Building a superpotential for the field of a Gaussian charge, one function at a time

In the continuum in three dimensions, H = −½∇² + V(r) in atomic units, with V(r) = −erf(0.25r)/r. Bound the lowest level E with ℓ = 2 and with ℓ = 4 by factorizing H. Errors are relative to the binding energy.

Bounds are rounded outwards (lower ones down, upper ones up). Errors come from the printed numbers, unless stated otherwise.

For ℓ = 2 and any φ(r), let A = d/dr − 3/r + φ. On reduced radial functions H = ½A†A + L, where L = V + ½(φ′ + 6φ/r − φ²), so E ≥ inf L (Barta), as A†A ≥ 0. If the solution of Au = 0 has a finite norm and energy, it gives the upper bound ⟨L⟩. Maximizing inf L is a convex problem. Of 27 candidate terms, each step adds the one that does best and can be rounded and proved in interval arithmetic, with near ties going to the shorter formula. A few of the others, picked by rank, are compared with it, using unrounded and uncertified optima. The tables give each step's bounds, L at a few radii, and the time to round and prove the lower bound. Errors are measured from the middle of the node count's interval.

1. Alone, r/√(4 + r²) leaves an error of 3.0%. Using a constant instead would make it 1.5 times as large, and using 1/(50 + r) instead would make it 3.3 times as large. With φ = 0.33r/√(4 + r²), L = −erf(0.25r)/r + 1.155/√(4 + r²) − 0.05445r²/(4 + r²) − 0.165r²/(4 + r²)^(3/2) ≥ −0.0547, tightest at r ≈ 9.4. Here u = r³ exp(−0.33√(4 + r²)).
2. Adding r e^(−0.5r) removes 77% of the error. That gain would be 82% as large with r e^(−0.04r²), under 1% with 1/√r and under 1% with a constant. With φ = 0.323r/√(4 + r²) − 0.09r e^(−0.5r), L = −erf(0.25r)/r + 1.1305/√(4 + r²) − 0.315e^(−0.5r) + 0.0225r e^(−0.5r) − 0.0521645r²/(4 + r²) + 0.02907r²e^(−0.5r)/√(4 + r²) − 0.1615r²/(4 + r²)^(3/2) − 0.00405r²e^(−r) ≥ −0.05346, tightest at r ≈ 6.7 and 15. Here u = r³ exp(−0.323√(4 + r²) − 0.36e^(−0.5r) − 0.18r e^(−0.5r)).
3. Adding e^(−0.2r) removes 18% of the error. That gain would be 63% as large with 1/(5 + r), 41% with r e^(−0.0025r²) and under 1% with a constant. With φ = 0.32r/√(4 + r²) − 0.12r e^(−0.5r) + 0.03e^(−0.2r), φ′ = 1.28/(4 + r²)^(3/2) + 0.06(r − 2)e^(−0.5r) − 0.006e^(−0.2r) and L ≥ −0.05339, tightest at r ≈ 6.4 and 13.
4. Adding r e^(−0.04r²) removes 55% of the error. That gain would be 47% as large with r/√(25 + r²). With φ = 0.316r/√(4 + r²) − 0.23r e^(−0.5r) + 0.081e^(−0.2r) + 0.0111r e^(−0.04r²), φ′ = 1.264/(4 + r²)^(3/2) + 0.115(r − 2)e^(−0.5r) − 0.0162e^(−0.2r) + 0.000444(25 − 2r²)e^(−0.04r²) and L ≥ −0.05322, tightest at r ≈ 7.0 and 13.
5. Adding r e^(−0.0004r²) removes 44% of the error. That gain would be 88% as large with r e^(−0.2r). With φ = 0.295r/√(4 + r²) − 0.27r e^(−0.5r) + 0.16e^(−0.2r) + 0.01125r e^(−0.04r²) + 0.00133r e^(−0.0004r²), φ′ = 1.18/(4 + r²)^(3/2) + 0.135(r − 2)e^(−0.5r) − 0.032e^(−0.2r) + 0.00045(25 − 2r²)e^(−0.04r²) + 0.000001064(1250 − r²)e^(−0.0004r²) and L ≥ −0.053159, tightest at r ≈ 3.7, 7.2 and 13.

A validated node count gives −0.053081482 < E < −0.053081481.
step | lower | error | upper | error | L(4) | L(7.2) | L(11) | L(15) | L(20) | time
1 | −0.0547 | 3.0% | −0.05274 | 0.64% | −0.0255 | −0.0539 | −0.0546 | −0.0546 | −0.0546 | 30 ms
2 | −0.05346 | 0.71% | −0.053066 | 0.029% | −0.04607 | −0.05341 | −0.05326 | −0.05345 | −0.05333 | 50 ms
3 | −0.05339 | 0.58% | −0.0530738 | 0.014% | −0.04825 | −0.05328 | −0.05328 | −0.05334 | −0.05296 | 60 ms
4 | −0.05322 | 0.26% | −0.0530799 | 0.0030% | −0.05280 | −0.05322 | −0.05313 | −0.05314 | −0.05250 | 0.1 s
5 | −0.053159 | 0.15% | −0.05308118 | 0.00057% | −0.053119 | −0.053157 | −0.053114 | −0.053095 | −0.052792 | 0.1 s

Refitting without one term multiplies the final unrounded error by 43 (r/√(4 + r²)), 7.1 (r e^(−0.5r)), 4.5 (e^(−0.2r)), 3.4 (r e^(−0.04r²)) and 1.8 (r e^(−0.0004r²)). At step 5 the dual optimum (uncertified), the lowest-energy distribution that these terms can't rule out, puts probabilities 0.024, 0.331, 0.618 and 0.027 at r ≈ 3.78, 7.08, 13.1 and 34.8. Its ⟨r⟩ ≈ 11.5 and ⟨V⟩ ≈ −0.0993 compare with the true 11.3 and −0.0994.

For ℓ = 4, L = V + ½(φ′ + 10φ/r − φ²).

1. Alone, a constant leaves an error of 0.0083%. Using 1/(100 + r) instead would make it 490 times as large, and using e^(−0.01r) instead would make it 600 times as large. With φ = 0.2, L = 1/r − 0.02 − erf(0.25r)/r ≥ −0.02, tightest at r = ∞. Here u = r⁵ exp(−0.2r).

A validated node count gives −0.0199983443 < E < −0.0199983442.
step | lower | error | upper | error | L(10) | L(19) | L(27) | L(36) | L(50) | time
1 | −0.02 | 0.0083% | −0.019998301 | 0.00022% | −0.0199593 | −0.0200000 | −0.0200000 | −0.0200000 | −0.0200000 | 4 ms

These factorizations alone put the excitation energy between 0.033081 and 0.033161.